Testing a 2-RDM bound against second-order perturbation theory: 6 electrons in 5 orbitals of 1,2,4-triazole with its C3–H7 bond stretched to 1.65 Å

1,2,4-triazole (C₂H₃N₃, SMILES c1nc[nH]n1, with its heavy atoms numbered from the left), with its C3–H7 bond stretched from 1.07 to 1.65 Å. Bond lengths in Å: N2–C3 1.31; C3–N4 1.35. We keep 6 electrons in 5 delocalized RHF/6-31G orbitals, named by their main parts, and freeze the other 30. Filled in the mean field: 1 = π(C3–N4) + π(N2–C3), 2 = σ(C3–H7), 3 = π(C3–N4) − π(N2–C3). Empty: 4 = σ*(C3–H7), 5 = π*(N2–C3–N4).

H = Σ h_pq E_pq + ½ Σ (pq|rs)(E_pq E_rs − δ_qr E_ps), where E_pq = a_p†a_q + b_p†b_q, and a and b annihilate up and down electrons. Our bounds are for this finite model, defined by these rounded integrals, with h_pq = h_qp, (pq|rs) = (qp|rs) = (rs|pq) and all others zero. All energies are in millihartree.
h11 = −2298, h22 = −2234, h33 = −1962, h44 = −1817, h55 = −1896, h13 = 6, h15 = 129, h24 = −296, h35 = −85
(11|11) = 447, (11|22) = 316, (11|33) = 372, (11|44) = 310, (11|55) = 421, (22|22) = 551, (22|33) = 245, (22|44) = 537, (22|55) = 360, (33|33) = 406, (33|44) = 244, (33|55) = 385, (44|44) = 569, (44|55) = 354, (55|55) = 470
(12|12) = 13, (13|13) = 110, (14|14) = 9, (15|15) = 90, (23|23) = 2, (24|24) = 165, (25|25) = 25, (34|34) = 2, (35|35) = 92, (45|45) = 19
(11|13) = 50, (11|15) = 3, (11|24) = 84, (11|35) = 51, (22|13) = −22, (22|15) = −81, (22|24) = 31, (22|35) = 30, (33|13) = −16, (33|15) = 47, (33|24) = 54, (33|35) = −35, (44|13) = −22, (44|15) = −76, (44|24) = −7, (44|35) = 27, (55|13) = −28, (55|15) = −33, (55|24) = 108, (55|35) = −2
(12|14) = 10, (12|23) = −4, (12|25) = −17, (12|34) = −3, (12|45) = −14, (13|15) = 36, (13|24) = −10, (13|35) = 82, (14|23) = −3, (14|25) = −13, (14|34) = −3, (14|45) = −12, (15|24) = −38, (15|35) = −16, (23|25) = 6, (23|34) = 1, (23|45) = 5, (24|35) = 14, (25|34) = 5, (25|45) = 21, (34|45) = 4

To see why a bound on the energy E of the lowest singlet is loose, we weaken the correlation. Let F = Σ ε_p n_p, where ε is the diagonal of the Fock matrix, and replace H by F + λ(H − F). Does the bound get the energy right to second order in λ, and which conditions make it do so? The variational 2-RDM (two-electron reduced density matrix) lower bound, or bootstrap, is a semidefinite program. Its unknowns are the one- and two-body moments (expectation values), and it minimizes ⟨H⟩ under conditions that the true state meets. The moments that it finds, the minimizer, need not be those of any state. They can be taken real, and averaged over spin rotations and the changes of orbitals' signs that leave H unchanged. We start with the sum rules ⟨N⟩ = 6, ⟨E_pq N⟩ = 6⟨E_pq⟩ and ⟨S²⟩ = 0, and with ⟨O†O⟩ ≥ 0 for every O that removes two electrons (the P condition), adds two (Q) or moves one (G). At each step we try further conditions, shortlist them by their results, and from that list keep the cheapest that gains at least three quarters as much as the best, as λ → 0 when we aim at weak coupling and otherwise at λ = 1.

For orbital 1, say, α1 = a1†a1, β1 = b1†b1, α1′ = 1 − α1, n1 = E11, m1 = 2 − n1, S1 is its spin, and z1, s1 and d1 project on zero, single and double occupation. A configuration lists the number of electrons in each orbital. The upper bound comes from a trial state, here the lowest singlet eigenvector, at −8154.813. Its main configurations, with their weights rounded down, are 22200 94.3%, 20220 3.3%, 22002 1.0%, 02202 0.53%, 11211 0.32%, 12102 0.11%. Numbers are computed in floating point unless they are called proved. Proved bounds are rounded outwards. Unproved energies and gains can be off by 1 in their last digit, as we round them so that they add up. Working uses the printed numbers, an expectation value given without working uses the unrounded moments, and a 0 may be a small number rounded.

The ε_p = h_pp + Σ_i [2(pp|ii) − (pi|pi)], summed over filled i, are −598, −576, −434, 189 and 229. The mean-field determinant has ⟨H⟩ = −8102.
Second-order perturbation theory lowers the energy by λ² times the sum over excitations of a squared matrix element divided by the rise in F. That is 165²/1530 ≈ 17.79 for 22→44, 92²/1326 ≈ 6.38 for 33→55, 90²/1654 ≈ 4.90 for 11→55, 4(13² − (−13)·(−38) + 38²)/1592 ≈ 2.81 for 12→45, 4(14² − 14·5 + 5²)/1428 ≈ 0.42 for 23→45, 25²/1610 ≈ 0.39 for 22→55, 2·16²/1490 ≈ 0.34 for 13→55, 9²/1574 ≈ 0.05 for 11→44 and 0.02 for the rest, which add up to 33.10.

At λ = 1, ½ and ¼, the lowest singlet's energy less the determinant's, divided by λ², is −52.813, −40.521 and −36.410. The gaps that P, Q and G leave, divided by λ², are 2.063, 1.314 and 1.064. Their limit as λ → 0 comes from another semidefinite program, for the first- and second-order changes in the moments, and is 0.898. It isn't zero, so P, Q and G get even the second-order energy wrong.

Step 1. We aim at weak coupling, and look at λ = ¼, with the lowest eigenvector there as the trial state. We show a few of the moments, rounded, in units of 10⁻⁶. We mostly pick ones that differ a lot from the trial state's, or that a test below depends on.
moment | meaning | trial state | minimizer
d5 | π*(N2–C3–N4) doubly occupied | 601 | 653
z2 | σ(C3–H7) empty | 932 | 974
m3n4 | holes in orbital 3 times electrons in σ*(C3–H7) | 24 | 282
n4n5 | electrons in σ*(C3–H7) times electrons in π*(N2–C3–N4) | 146 | 537
S2·S5 | spin correlation of σ(C3–H7) and π*(N2–C3–N4) | 34 | 50
E42² | a pair from σ(C3–H7) to σ*(C3–H7) | −60490 | −61650
E51² | a pair from orbital 1 to π*(N2–C3–N4) | −29131 | −31044
Against the trial state, the minimizer changes the terms of H that move no electrons by +0.070. Among the others, it saves most on moving a pair from σ(C3–H7) to σ*(C3–H7) (−0.048), then a pair from orbital 1 to π*(N2–C3–N4) (−0.043), then a pair from orbital 3 to π*(N2–C3–N4) (−0.017).
With K = n4 + n5 electrons excited, ⟨K(K − 1)⟩/⟨K⟩ would be 1 for double excitations alone. It is 1.00 in the trial state and 1.25 in the minimizer, whose excitations come in larger bunches.

To leading order, a double excitation's probability is the square of its amplitude, the moment that moves two electrons from given filled to given empty spin orbitals. So the sum of those squares, divided by half the number of excited electrons, should be at most 1 to that order. It is 0.999 in the trial state and 1.032 in the minimizer, which gets more amplitude than it pays for in excited electrons.

To find the numbered tests, we scan thousands of simple inequalities at the minimizer, and pick a few that it breaks, favouring short ones with a large estimated gain.

(1) W = S2·S4 − S2·S5 vanishes unless σ(C3–H7) has an unpaired electron. If only orbital 4 has one too, W ≥ −¾, and if only 5 has, W ≥ −¼. If both have, W is 0 in the quartet and ±½√3 in the doublets. So, rounding down, W ≥ −⅞ s2.
⟨⅞ s2 + S2·S4 − S2·S5⟩ = ⅞(88) + (−74) − 50 = −47, which is impossible. The trial state gives 6.5.

(2) The spin of σ(C3–H7) can couple to π*(N2–C3–N4) only while that holds one electron, and S2·S5 is −¾ in a singlet and ¼ in a triplet. So S2·S5 ≤ ¼ s5.
⟨¼ s5 − S2·S5⟩ = ¼(81) − 50 = −29.75, which is impossible. The trial state gives 2.1.

Erdahl's T1 condition is ⟨O†O + OO†⟩ ≥ 0 for any sum O of products of three annihilators. The three-body terms cancel. T2 is like T1, but for products of a creator followed by two annihilators. T2′ extends T2 by letting each of its two squares add its own single annihilators, on any of the same orbitals, to O. Braces limit O to some orbitals. Three sets in braces give the orbitals for each of O's three factors. Doublet or quartet limits O to that spin.
A condition's cost is its number of Lagrange multipliers: one for an equation or inequality, and r(r + 1)/2 for each spin block with r rows, which makes 1000 for P, Q and G.
Several candidates are chosen in advance, with each factor on all the filled or all the empty orbitals. They include two blocks of T2′ that we already expect, together, to get the second order right. To search for good orbitals for another condition, we estimate the gains of many choices at the λ that we look at, solve with up to three of the most promising, and list the best at that λ. Other candidates may just take the orbitals of a numbered test. In all we solve with 18 conditions, and list 12.
condition | cost | gap/λ² at 1 | at ½ | at ¼ | as λ → 0
(1) alone | 1 | 2.034 | 1.195 | 0.944 | 0.786
(2) alone | 1 | 1.937 | 1.194 | 0.988 | 0.850
T2′ on {2,5} | 81 | 1.937 | 1.192 | 0.987 | 0.849
T1 on {1,2,3}{4,5}{4,5} | 84 | 1.365 | 0.735 | 0.626 | 0.590
T1 on {1,2,3}{1,2,3}{4,5} | 192 | 1.698 | 1.095 | 0.918 | 0.798
T2 on {4,5}†{1,2,3}{1,2,3} | 192 | 2.063 | 1.314 | 1.064 | 0.898
T2′ on {1,2,3}†{4,5}{4,5} | 259 | 1.243 | 0.457 | 0.207 | 0.031
T2′ on {1,4,5}†{2}{2,4,5} | 297 | 1.544 | 0.725 | 0.518 | 0.431
quartet T2 on {1,2,4,5} | 300 | 0.891 | 0.370 | 0.277 | 0.235
T2′ on {4,5}†{1,2,3}{1,2,3} | 427 | 1.277 | 0.538 | 0.297 | 0.144
T2′ on {1,2,3}†{4,5}{4,5} plus T2′ on {4,5}†{1,2,3}{1,2,3} | 686 | 1.100 | 0.373 | 0.151 | 0.000
doublet T1 | 820 | 0.325 | 0.047 | 0.009 | 0.001
The cheapest that gets the second order right, to these digits, is T2′ on {1,2,3}†{4,5}{4,5} plus T2′ on {4,5}†{1,2,3}{1,2,3}. We keep T2′ on {1,2,3}†{4,5}{4,5}.

Step 2. We aim at weak coupling, and look at λ = ¼, with the lowest eigenvector there as the trial state.
moment | meaning | trial state | minimizer
n5 | electrons in π*(N2–C3–N4) | 1345 | 1329
m1n5 | holes in orbital 1 times electrons in π*(N2–C3–N4) | 1013 | 1056
m2m3 | holes in σ(C3–H7) times holes in orbital 3 | 22 | 258
n4n5 | electrons in σ*(C3–H7) times electrons in π*(N2–C3–N4) | 146 | 494
E52² | a pair from σ(C3–H7) to π*(N2–C3–N4) | −8039 | −9514
⟨K(K − 1)⟩/⟨K⟩ is 1.22, against 1.00 in the trial state.

The ratio of squared amplitudes to excited pairs is now 0.999.

(3) An odd number of electrons in orbital 3 and π*(N2–C3–N4) leaves a net spin. With Y = 2 m1 + m3 − n5 − 1 and T = S3 + S5, Y + 2Tz is odd, so its square is at least 1, and averaging over rotations gives 3Y² + 4T² ≥ 3.
⟨Y²⟩ = ⟨1 − m3 + 3 n5 + 8 z1 + 2 z3 + 2 d5 + 4 m1m3 − 4 m1n5 − 2 m3n5⟩ = 1000000 − 759 + 3(1329) + 8(217) + 2(358) + 2(626) + 4(23) − 4(1056) − 2(1501) = 999798
⟨T²⟩ = ⟨¾ s3 + ¾ s5 + 2 S3·S5⟩ = ¾(42) + ¾(76) + 2(−11) = 66.5
⟨3Y² + 4T² − 3⟩ = 3(999798) + 4(66.5) − 3000000 = −340, which is impossible. The trial state gives 474. Mixing in 340/814 ≈ 42% of the trial state would repair it, so alone it can close at most that much of the gap.

(4) This tests the amplitude for moving two electrons from orbital 1 and σ*(C3–H7) to σ(C3–H7) and π*(N2–C3–N4) with the T2 operators u = b5†a1a5, v = b5†a2a4 and w = b4†a2a5, writing (u,v) for ⟨u†v + vu†⟩.
(u,u) = ⟨α1α5β5′ + α1′α5′β5⟩ = ⟨½ n5 − d5 + ⅔ S1·S5⟩ = ½(1329) − 626 + ⅔(−65) ≈ −4.8, which is already impossible
(v,v) = ⟨α2α4β5′ + α2′α4′β5⟩ = ⟨½ n4 − ¼ m2n4 + ¼ m2n5 − ¼ n4n5 + ⅓ S2·S4 + ⅓ S2·S5 + ⅓ S4·S5⟩ = ½(2034) − ¼(3917) + ¼(518) − ¼(494) + ⅓(−101) + ⅓(40) + ⅓(−21) ≈ 16.4
(w,w) = ⟨α2β4′α5 + α2′β4α5′⟩ = ⟨½ n5 + ¼ m2n4 − ¼ m2n5 − ¼ n4n5 + ⅓ S2·S4 + ⅓ S2·S5 + ⅓ S4·S5⟩ = ½(1329) + ¼(3917) − ¼(518) − ¼(494) + ⅓(−101) + ⅓(40) + ⅓(−21) ≈ 1363
(u,v) = ⟨a1†a5†a4a2⟩ = ⟨⅙ E12E54 − ⅙ E52E14⟩ = ⅙(110) − ⅙(110) = 0
(u,w) = ⟨−a2†b5†b4a1⟩ = ⟨−⅓ E21E54 − ⅙ E51E24⟩ = −⅓(884) − ⅙(−952) = −136
(v,w) = ⟨−a5†b5†b4a4⟩ = ⟨−½ E54²⟩ = −½(349) = −174.5
For O = 7u + 4v + w, (O,O) = 49(−4.8) + 16(16.4) + 1363 + 56(0) + 14(−136) + 8(−174.5) ≈ −1910, which is impossible. The trial state gives 884. So alone it can close at most 1910/2794 ≈ 68% of the gap.

We solve with 12 conditions, and list 8.
condition | cost | gap/λ² at 1 | at ½ | at ¼ | as λ → 0
(3) alone | 1 | 1.241 | 0.441 | 0.199 | 0.031
(4) alone | 1 | 1.172 | 0.350 | 0.148 | 0.018
quartet T1 | 55 | 1.243 | 0.457 | 0.207 | 0.031
T2 on {4,5}†{1,2,3}{4,5} | 378 | 0.913 | 0.220 | 0.080 | 0.004
T2′ on {4,5}†{1,2,3}{1,2,3} | 427 | 1.100 | 0.373 | 0.151 | 0.000
T2′ on {1,2,5}†{2,5}{4,5} | 480 | 0.854 | 0.242 | 0.098 | 0.008
T2 on {1,2,4,5}†{1,2}{2,4} | 484 | 0.972 | 0.250 | 0.098 | 0.016
T2 on {1,2,3}†{1,2,3}{4,5} | 837 | 0.963 | 0.258 | 0.093 | 0.008
The cheapest that gets the second order right, to these digits, is T2′ on {4,5}†{1,2,3}{1,2,3}. We keep T2 on {4,5}†{1,2,3}{4,5}.

Step 3. We aim at full strength, and look at λ = 1. The unit is now 10⁻⁴.
moment | meaning | trial state | minimizer
m2n4 | holes in σ(C3–H7) times electrons in σ*(C3–H7) | 1425 | 1464
m2n5 | holes in σ(C3–H7) times electrons in π*(N2–C3–N4) | 79 | 138
n4n5 | electrons in σ*(C3–H7) times electrons in π*(N2–C3–N4) | 70 | 136
E42n5 | an electron from σ(C3–H7) to σ*(C3–H7), times electrons in π*(N2–C3–N4) | −44 | −98
E51E42 | electrons from orbital 1 to π*(N2–C3–N4) and from σ(C3–H7) to σ*(C3–H7) | 800 | 893
Against the trial state, the minimizer changes the terms of H that move no electrons by +1.71. Among the others, it saves most on moving two electrons from orbital 1 and σ(C3–H7) to σ*(C3–H7) and π*(N2–C3–N4) (−0.76), then a pair from orbital 3 to π*(N2–C3–N4) (−0.72), then an electron from σ(C3–H7) to σ*(C3–H7) (−0.67).

(5) This tests the amplitude for moving a pair from σ(C3–H7) to π*(N2–C3–N4) with the T2′ operators u = n4a5, v = m2a5 and w = E52a2.
(u,u) = ⟨n4 + 2 d4⟩ = 759 + 2(354) = 1467
(v,v) = ⟨m2 + 2 z2⟩ = 756 + 2(356) = 1468
(w,w) = ⟨1 − m2 − ½ n5 + z2 + ½ m2n5⟩ = 10000 − 756 − ½(418) + 356 + ½(138) = 9460
(u,v) = ⟨m2n4⟩ = 1464
(u,w) = 0
(v,w) = ⟨E52²⟩ = −520
For O = 20u − 20v − w, (O,O) = 400(1467) + 400(1468) + 9460 − 800(1464) − 40(0) + 40(−520) = −8540, which is impossible. The trial state gives 1871.

(6) This tests the amplitude for moving an electron from σ(C3–H7) to σ*(C3–H7) with the T2 operators u = b2†a2a4, v = b5†a2a5 and w = b5†a4a5.
(u,u) = ⟨α2β2′α4 + α2′β2α4′⟩ = ⟨½ m2 − z2 + ⅔ S2·S4⟩ = ½(756) − 356 + ⅔(−13) ≈ 13.3
(v,v) = ⟨α2α5β5′ + α2′α5′β5⟩ = ⟨½ n5 − d5 + ⅔ S2·S5⟩ = ½(418) − 187 + ⅔(7) ≈ 26.7
(w,w) = ⟨α4α5β5′ + α4′α5′β5⟩ = ⟨½ n5 − d5 + ⅔ S4·S5⟩ = ½(418) − 187 + ⅔(−25) ≈ 5.3
(u,v) = ⟨−a4†b5†b2a5⟩ = ⟨−⅙ E42n5 − ⅓ E52E45⟩ = −⅙(−98) − ⅓(−6) ≈ 18.3
(u,w) = ⟨a2†b5†b2a5⟩ = ⟨−⅔ S2·S5⟩ = −⅔(7) ≈ −4.7
(v,w) = ⟨a4†a2α5 − a4†a2β5⟩ = ⟨−⅙ E42n5 − ⅓ E52E45⟩ = −⅙(−98) − ⅓(−6) ≈ 18.3
For O = u − v + w, (O,O) = 13.3 + 26.7 + 5.3 − 2(18.3) + 2(−4.7) − 2(18.3) ≈ −37, which is impossible. The trial state gives 13.5.

We solve with 8 conditions, and list 6.
condition | cost | gap/λ² at 1 | at ½ | at ¼ | as λ → 0
quartet T1 | 55 | 0.913 | 0.220 | 0.080 | 0.004
T2 on {2,5}†{2,4}{4,5} | 126 | 0.796 | 0.196 | 0.073 | 0.004
T1 on {1,2,3}{1,2,3}{4,5} | 192 | 0.907 | 0.219 | 0.080 | 0.004
quartet T2 on {1,2,4,5} | 300 | 0.562 | 0.136 | 0.047 | 0.003
T2′ on {2,4,5}†{2,4}{2,5} | 423 | 0.760 | 0.176 | 0.061 | 0.003
T2′ on {1,3,4,5}†{2,4}{4,5} | 819 | 0.610 | 0.186 | 0.072 | 0.004
We keep quartet T2 on {1,2,4,5}.

Step 4. We aim at full strength, and look at λ = 1.
moment | meaning | trial state | minimizer
m3 | holes in orbital 3 | 233 | 247
m3n4 | holes in orbital 3 times electrons in σ*(C3–H7) | 26 | 42
S3·S4 | spin correlation of orbital 3 and σ*(C3–H7) | 1 | −5
E42 | an electron from σ(C3–H7) to σ*(C3–H7) | −258 | −255
E53² | a pair from orbital 3 to π*(N2–C3–N4) | −2023 | −2075
Against the trial state, the minimizer changes the terms of H that move no electrons by +1.12. Among the others, it saves most on moving a pair from orbital 3 to π*(N2–C3–N4) (−0.48), then an electron from σ(C3–H7) to σ*(C3–H7) (−0.46), then two electrons from orbital 1 and σ(C3–H7) to σ*(C3–H7) and π*(N2–C3–N4) (−0.38).

We solve with 12 conditions, and list 6.
condition | cost | gap/λ² at 1 | at ½ | at ¼ | as λ → 0
T1 on {1,2,3}{4,5}{4,5} | 84 | 0.539 | 0.133 | 0.046 | 0.003
T1 on {1,2,3}{1,2,3}{4,5} | 192 | 0.559 | 0.134 | 0.046 | 0.003
T2 on {1,2,3}†{1,2,3}{4,5} | 837 | 0.488 | 0.113 | 0.037 | 0.002
T2 on {1,2,3,5}†{2,4}{1,2,4,5} | 1386 | 0.310 | 0.065 | 0.017 | 0.000
T2′ on {1,3,5}†{1,2,4}{2,4,5} | 1549 | 0.384 | 0.077 | 0.019 | 0.000
doublet T2 on {1,2,3,5}†{1,2,4}{2,4,5} | 1596 | 0.329 | 0.068 | 0.019 | 0.000
The cheapest that gets the second order right, to these digits, is T2 on {1,2,3,5}†{2,4}{1,2,4,5}. We keep T2 on {1,2,3,5}†{2,4}{1,2,4,5}.

At λ = 1 the gap is now 0.310, and the error in the second-order energy has gone from 0.898 to 0.000. Leaving out each addition in turn would lose 0.016, 0.000, 0.019 and 0.252 at λ = 1. For comparison, P, Q and G would leave 0.325 with all of T1 at a cost of 875, or 0.024 with all of T2′ at a cost of 10455.

For the conditions that we kept, the Lagrange multipliers write H as a constant plus terms with nonnegative expectation values (a sum-of-squares certificate, too long to print). Rounding them and the trial state, checking in exact arithmetic and rounding the result outwards proves −8155.123 ≤ E ≤ −8154.812.
Evaluating the certificate in the trial state shows where the remaining gap is, rounded so as to add up: 0.010 in P, 0.073 in Q, 0.118 in G, 0.007 in T2′ on {1,2,3}†{4,5}{4,5}, 0.015 in quartet T2 on {1,2,4,5} and 0.087 in T2 on {1,2,3,5}†{2,4}{1,2,4,5}. The other condition has under 0.001.